A quantum Hall bilayer at total filling 2/5 of graphene's N = 3 Landau level, with softened Coulomb repulsion

Spin-polarized electrons, half in each of two infinite planes, are confined to graphene's N = 3 Landau level, at total filling ν = 2/5, with no tunnelling. Lengths are in magnetic lengths ℓ, and energies in e²/ℓ. The Coulomb law is softened over a length 2. The pair potential is v(r) = 1/√(r² + 4), with transform v̂(k) = 2π exp(−2k)/k. The level's form factor is F = 1 − (5/4)x + (1/4)x² − (1/96)x³, with x = k². Between the layers it is v_o = v(√(r² + d²)), for separations d = 0.3, 0.8 and 2. We bound ε, the least interaction energy per particle less the uniform mean field, in this projected model.

Bounds are rounded outwards: lower ones and their terms down, and upper ones (the trial states' energies) up. Gaps and percentages come from the printed numbers.

A particle has on average aₘ ≥ 0 partners of relative angular momentum m in its own layer, and bₘ ≥ 0 in the other. The guiding centres Rⱼ have three nonnegative structure factors s = ⟨|Σⱼσⱼ exp(ik·Rⱼ)|²⟩/N, averaged over angles. In s₊, σ = 1 and the mean density's peak is removed; in s₋, σ = ±1 by layer; and in sₓ, σ flips the layer. With [f] = ∫s f exp(−x/2) dx, x = k² and Laguerre's Lₘ(x),

aₘ = 2/5 − 2(−1)ᵐ + ([Lₘ]₊ + [Lₘ]₋)/2, bₘ = 2/5 + ([Lₘ]₊ − [Lₘ]₋)/2, [Lₘ]ₓ = (−1)ᵐ(2 − bₘ).

The last relation holds because swapping a pair's labels is, by the statistics, swapping its positions. Likewise aₘ = 0 for even m. With U_± = F²(v̂ ± v̂_o)/(8π), ε = ε₀ + ([U₊]₊ + [U₋]₋)/2, where ε₀ = −½∫(U₊ + U₋) exp(−x/2) dx = −0.14509, rounded down. Since s ≥ 0, any W ≤ U has [W] ≤ [U], and any Y ≥ 0 has [Y] ≥ 0. A certificate is a W whose moment the constraints bound from below. Interval arithmetic proves each inequality for all x > 0.

d = 0.3. No short certificate was found that gains much.

d = 0.8.
W₊ = 0.00021735L₀ + 0.00006275L₂ + 0.00008295L₃ + 0.0001054L₄ + 0.0001013L₅ + 0.00005975L₆ + 0.00002465L₇ = 0.00065415 − 0.0018335x + 0.0033709x²/2 − 0.0035753x³/6 + 0.0023709x⁴/24 − 0.00097745x⁵/120 + 0.0002323x⁶/720 − 0.00002465x⁷/5040 ≤ U₊
W₋ = 0.00019185L₀ + 0.00001565L₂ + 0.00008295L₃ + 0.0001054L₄ + 0.0000998L₅ + 0.00005975L₆ + 0.00002465L₇ = 0.00058005 − 0.0017318x + 0.0033088x²/2 − 0.0035603x³/6 + 0.0023634x⁴/24 − 0.00097595x⁵/120 + 0.0002323x⁶/720 − 0.00002465x⁷/5040 ≤ U₋
Y = 0.0000001L₀ ≥ 0

x | 0.5 | 1 | 1.3 | 2 | 4 | 5.5 | 6.8 | 9.8
U₊ | 0.03102 | 0.00001 | 0.00209 | 0.00641 | 0.00177 | 3×10⁻⁶ | 0.00054 | 0.00215
W₊ | 0.00009 | 1×10⁻⁶ | 0.00006 | 0.00030 | 0.00034 | 3×10⁻⁶ | 0.00016 | 0.00197
U₋ | 0.00169 | 5×10⁻⁷ | 0.00018 | 0.00070 | 0.00027 | 6×10⁻⁷ | 0.00011 | 0.00051
W₋ | 0.00006 | −7×10⁻⁸ | 0.00007 | 0.00032 | 0.00027 | −0.00026 | −0.00036 | 0.00051
Y | 1×10⁻⁷ | 1×10⁻⁷ | 1×10⁻⁷ | 1×10⁻⁷ | 1×10⁻⁷ | 1×10⁻⁷ | 1×10⁻⁷ | 1×10⁻⁷

So [W₊]₊ + [W₋]₋ − [Y]ₓ = 0.000803 − 0.0013083ν + 0.0000256b₀ + 0.0000471b₂ + 0.0001659a₃ + 0.0002011a₅ + 0.0000015b₅ + 0.0000493a₇, and ε ≥ −0.14509 + 0.00013 = −0.14496.

d = 2.
W₊ = 0.0005755L₀ − 0.0000005L₁ + 0.000087L₂ + 0.00026L₃ + 0.0003025L₄ + 0.0002675L₅ + 0.0001535L₆ + 0.0000645L₇ = 0.00171 − 0.0048735x + 0.009014x²/2 − 0.0094725x³/6 + 0.0062x⁴/24 − 0.002543x⁵/120 + 0.000605x⁶/720 − 0.0000645x⁷/5040 ≤ U₊
W₋ = 0.0005345L₀ + 0.0000005L₁ + 0.000047L₂ + 0.000235L₃ + 0.0002975L₄ + 0.0002685L₅ + 0.0001545L₆ + 0.0000655L₇ = 0.001603 − 0.0047175x + 0.008915x²/2 − 0.0094925x³/6 + 0.00625x⁴/24 − 0.002571x⁵/120 + 0.000613x⁶/720 − 0.0000655x⁷/5040 ≤ U₋
Y = 0.000002L₀ − 0.000001L₁ + 0.000001L₂ + 0.000001L₄ − 0.000001L₅ + 0.000001L₆ − 0.000001L₇ = 0.000002 + 0.000001x − 0.000009x²/2 + 0.000021x³/6 − 0.000024x⁴/24 + 0.000016x⁵/120 − 0.000006x⁶/720 + 0.000001x⁷/5040 ≥ 0

x | 0.5 | 1 | 1.5 | 2 | 4.2 | 4.6 | 6.9 | 10
U₊ | 0.02546 | 0.00001 | 0.00290 | 0.00466 | 0.00090 | 0.00042 | 0.00041 | 0.00144
W₊ | 0.00022 | 3×10⁻⁶ | 0.00037 | 0.00087 | 0.00079 | 0.00041 | −0.00070 | 0.00139
U₋ | 0.00725 | 2×10⁻⁶ | 0.00136 | 0.00245 | 0.00062 | 0.00030 | 0.00032 | 0.00125
W₋ | 0.00018 | 7×10⁻⁷ | 0.00038 | 0.00088 | 0.00061 | 0.00020 | −0.00106 | 0.00119
Y | 2×10⁻⁶ | 1×10⁻⁶ | 1×10⁻⁶ | 2×10⁻⁶ | 0.00001 | 0.00001 | 0.00001 | 0.00005

So [W₊]₊ + [W₋]₋ − [Y]ₓ = 0.001966 − 0.00342ν + 0.000043b₀ + 0.000041b₂ + 0.000495a₃ + 0.000025b₃ + 0.000006b₄ + 0.000536a₅ + 0.00013a₇, and ε ≥ −0.14509 + 0.00029 = −0.14480.

Upper bounds come from Hartree–Fock states. In a coherent one every electron is in the layers' even superposition, and in a staggered one each layer has its own shifted copy of the pattern.

State | d = 0.3 | d = 0.8 | d = 2
coherent uniform occupation | −0.0578 | −0.0570 | −0.0533
coherent stripes | −0.1364 (period 6.7) | −0.1345 (period 6.7) | −0.1261 (period 6.8)
coherent triangular Wigner crystal | −0.1375 | −0.1357 | −0.1275
coherent triangular crystal of 2-particle bubbles | −0.1380 | −0.1361 | −0.1278
coherent triangular crystal of 3-particle bubbles | −0.1392 | −0.1373 | −0.1287
coherent triangular crystal of 4-particle bubbles | −0.1378 | −0.1360 | −0.1277
coherent triangular crystal of 5-particle bubbles | −0.1336 | −0.1320 | −0.1244
staggered stripes | −0.1359 (period 13.3) | −0.1321 (period 12.1) | −0.1293 (period 7.5)
staggered triangular Wigner crystal | −0.1379 | −0.1378 | −0.1376
staggered square Wigner crystal | −0.1376 | −0.1376 | −0.1376
staggered square crystal of 2-particle bubbles | −0.1386 | −0.1383 | −0.1370

Optimized lower bounds follow, first from the pair constraints up to a given m, and last with one group of them left out.

Constraints | d = 0.3 | d = 0.8 | d = 2 | Time
s ≥ 0 alone | −0.1451 | −0.1451 | −0.1451 | –
m ≤ 1 | −0.1451 | −0.1451 | −0.1451 | 0.2 s
m ≤ 3 | −0.1451 | −0.1451 | −0.1451 | 0.2 s
m ≤ 5 | −0.1451 | −0.1451 | −0.1451 | 0.3 s
m ≤ 7 | −0.1451 | −0.1450 | −0.1448 | 0.4 s
m ≤ 11 | −0.1451 | −0.1450 | −0.1446 | 0.6 s
m ≤ 15 | −0.1451 | −0.1449 | −0.1446 | 0.7 s
m ≤ 19 | −0.1451 | −0.1449 | −0.1446 | 0.9 s
m ≤ 19 without the statistics' zeros | −0.1451 | −0.1449 | −0.1446 | –
m ≤ 18 without aₘ ≥ 0 | −0.1451 | −0.1451 | −0.1451 | –
m ≤ 19 without bₘ ≥ 0 | −0.1451 | −0.1450 | −0.1446 | –
m ≤ 19 without sₓ ≥ 0 | −0.1451 | −0.1449 | −0.1446 | –

With gaps relative to the best trial energy:
At d = 0.3, −0.1451 ≤ ε ≤ −0.1392 (4.2%).
At d = 0.8, −0.1449 ≤ ε ≤ −0.1383 (4.8%).
At d = 2, −0.1446 ≤ ε ≤ −0.1376 (5.1%).

The first amplitudes at the relaxations' optima are uncertified, and 0 means under 0.0005. They're left out for d = 0.3.

m | 0 | 1 | 2 | 3 | 4 | 5 | 6 | 7
pseudopotential Vₘ in a layer | 0.277 | 0.255 | 0.238 | 0.224 | 0.211 | 0.200 | 0.189 | 0.179
d = 0.8, Vₘ across | 0.268 | 0.248 | 0.232 | 0.219 | 0.207 | 0.196 | 0.185 | 0.176
d = 0.8, aₘ | 0 | 0.53 | 0 | 0 | 0 | 0 | 0 | 0
d = 0.8, bₘ | 0 | 1.47 | 0 | 0.24 | 0 | 0 | 0 | 2.10
d = 2, Vₘ across | 0.235 | 0.221 | 0.208 | 0.198 | 0.188 | 0.179 | 0.171 | 0.163
d = 2, aₘ | 0 | 0.53 | 0 | 0 | 0 | 0 | 0 | 0
d = 2, bₘ | 0 | 1.52 | 0 | 0 | 0 | 0 | 0.38 | 2.74